Critical couplings of two, three and many bosons with the attraction (1/r)e^(−r)

In the 3D continuum (ħ = 1), N bosons have H = Σ pᵢ²/2 − gΣ v(rᵢⱼ), with v = (1/r)e^(−r). Let g(N) be the infimum of the g at which H takes negative values. Bound g(3), and compare with g(2).

Final and intermediate bounds are rounded outwards (lower ones down, upper ones up), with the terms of ⟨v⟩ rounded down and the closing ranges of g inwards. Gaps come from the printed bounds.

1. Reduction to a pair. Since Σ pᵢ² ≥ Σ (pᵢ − pⱼ)²/N, H is at least 2/N of a sum of two-body Hamiltonians with coupling Ng/2. So g(N) ≥ 2g(2)/N. As v ≥ 0, by Birman and Schwinger 1/g(2) is the largest eigenvalue of the s-wave kernel K = √v(r)·min(r, r′)·√v(r′) on r > 0. No eigenvalue is negative, so the largest lies between tr K²/tr K and √(tr K²) ≤ tr K.

2. The trace. tr K = ∫rv dr = 1, so g(2) ≥ 1 and g(3) ≥ 2·1/3 = 2/3 ≥ 0.666.

3. The trace of the square. tr K² = 2∫vI dr, where I = ∫₀ʳ s²v ds = 1 − (1 + r)e^(−r). The 1/r terms give ∫Σ c·e^(−ar)dr/r = −Σ c ln a, as Σc = 0. Collecting equal exponents, tr K² = 2(−1/2 + ln(2)) ≈ 0.38629. So 1.608 ≤ 1/√(tr K²) ≤ g(2) ≤ tr K/tr K² ≤ 2.589, and g(3) ≥ 2·1.608/3 = 1.072.

4. Three bosons. In exp(−(3/8)(r₁₂ + r₁₃ + r₂₃)), integrating out the third particle gives r₁₂ the density (27r²/56 + 81r³/224 + 81r⁴/896)e^(−3r/2), so ⟨v⟩ ≥ 0.07714 + 0.04628 + 0.01388 = 0.1373. By parts, the kinetic energy for each pair is (3/8)⟨1/r⟩ = 45/224, and ⟨H⟩ < 0 once g⟨v⟩ exceeds it. So g(3) ≤ (45/224)/0.1373 ≤ 1.464.

5. Many bosons. With all in e^(−r), r₁₂ has the density (r²/2 + r³ + 2r⁴/3)e^(−2r), so ⟨v⟩ ≥ 0.05555 + 0.07407 + 0.04938 = 0.179. The relative kinetic energy is (1/2)(N − 1), against gN(N − 1)⟨v⟩/2. So N·g(N) ≤ 1/0.179 ≤ 5.587, while step 1 gives N·g(N) ≥ 3.216.

Result: 1.072 ≤ g(3) ≤ 1.464. Relative to the lower bound on g(2), 1.608, the gaps are 49.6% (trace) and 24.4% (trace of the square). For 1.464 < g < 1.608, three bind and two don't. For 0.932 < g < 1.072, six have negative energy and three don't. Numerically g(2) ≈ 1.680 (uncertified).